The Neumann gap of a polyomino of 16 squares

· A B · · ·
· C D E F G
· H I J K ·
L M · · N ·
· O · · P ·

With ∂ψ/∂n = 0 on the boundary of these 16 unit squares, the continuum −∇² has λ₁ = 0. Bound λ₂. Where does the comparison with a graph lose?

Bounds are rounded outwards (lower ones down, upper ones up). Widths come from the printed bounds.

Let m be the mean of ψ on a square. Over adjacent pairs, Σ(m − m′)² ≤ ∫|∇ψ|², and the variance within the squares is at most ∫|∇ψ|²/π². Adding the variances between and within them gives 1/λ₂ ≤ 1/a + 1/π², where a is the gap of the squares' graph Laplacian.

Dropping AC, CH, EJ and FK leaves a tree. Join every pair of squares by its path. By Cauchy–Schwarz, 16/a is at most the largest total length of the paths through one link.

link | smaller side | sizes | each side's summed distances to it | total length
DI | ABCDEFG | 7, 9 | 10, 19 | 7×9 + 9×10 + 7×19 = 286
IJ | JKNP | 4, 12 | 6, 26 | 4×12 + 12×6 + 4×26 = 224
HI | HLMO | 4, 12 | 5, 27 | 4×12 + 12×5 + 4×27 = 216
JK | KNP | 3, 13 | 3, 38 | 3×13 + 13×3 + 3×38 = 192
HM | LMO | 3, 13 | 2, 39 | 3×13 + 13×2 + 3×39 = 182
DE | EFG | 3, 13 | 3, 32 | 3×13 + 13×3 + 3×32 = 174
KN | NP | 2, 14 | 1, 51 | 2×14 + 14×1 + 2×51 = 144
EF | FG | 2, 14 | 1, 45 | 2×14 + 14×1 + 2×45 = 132
BD | AB | 2, 14 | 1, 35 | 2×14 + 14×1 + 2×35 = 112
NP | P | 1, 15 | 0, 65 | 15 + 65 = 80
FG | G | 1, 15 | 0, 59 | 15 + 59 = 74
LM | L | 1, 15 | 0, 53 | 15 + 53 = 68
MO | O | 1, 15 | 0, 53 | 15 + 53 = 68
AB | A | 1, 15 | 0, 49 | 15 + 49 = 64
CD | C | 1, 15 | 0, 37 | 15 + 37 = 52

So a ≥ 8/143 and λ₂ ≥ 0.0556. The full Laplacian has the diagonal (2, 2, 3, 4, 3, 3, 1, 3, 3, 3, 3, 1, 3, 2, 1, 1). With 0.156 taken off it, the pivots are 1.84, 1.30, 2.08, 2.11, 2.37, 2.42, 0.431, 2.08, 1.29, 0.756, −1.43, 0.844, 2.52, 1.82, 0.290, 0.00033. Only K's is negative, so a > 0.156 and λ₂ ≥ 0.153. From above, try a bilinear ψ with these corner values:

  ·  −5  −4  −3   ·   ·   ·
  ·  −6  −4   0   8  13  15
  ·  −9  −6   1   9  13  15
−22 −17 −11   2  13  17   ·
−21 −21 −21   ·  22  21   ·
  · −23 −23   ·  24  24   ·

Summed from A to P, ∫|∇ψ|² = (16 + 60 + 76 + 192 + 390 + 124 + 24 + 384 + 660 + 588 + 192 + 76 + 384 + 292 + 24 + 40)/6 = 587, ∫ψ² = (820 + 300 + 1444 + 276 + 924 + 4222 + 7068 + 4350 + 762 + 1698 + 6180 + 14794 + 11208 + 12130 + 17436 + 18652)/36 = 8522/3 and ∫ψ = −1/2. Without its mean, ψ gives λ₂ ≤ 0.207. On triangles of diameter h, Crouzeix–Raviart elements with Liu's correction, and conforming linear ones, give these lower and upper bounds:

h | edges | lower | upper | width/upper | time
1 | 109 | 0.169 | 0.209 | 19% | 10 ms
1/2 | 410 | 0.180 | 0.196 | 8.2% | 30 ms
1/4 | 1588 | 0.1846 | 0.1907 | 3.2% | 50 ms
1/8 | 6248 | 0.1863 | 0.1888 | 1.3% | 0.3 s (also bounding λ₃ to λ₆)

Test each step on an accurate normalized trial state, of energy 0.1875 (uncertified). Its Σ(m − m′)² is 0.1574, which is 84% of that energy. Its means carry 98.6% of the norm, and their Rayleigh quotient on the graph is 0.160, against a ≈ 0.156. The largest jumps in m are 0.16 at IJ, 0.15 at HM, 0.14 at HI and 0.13 at DE.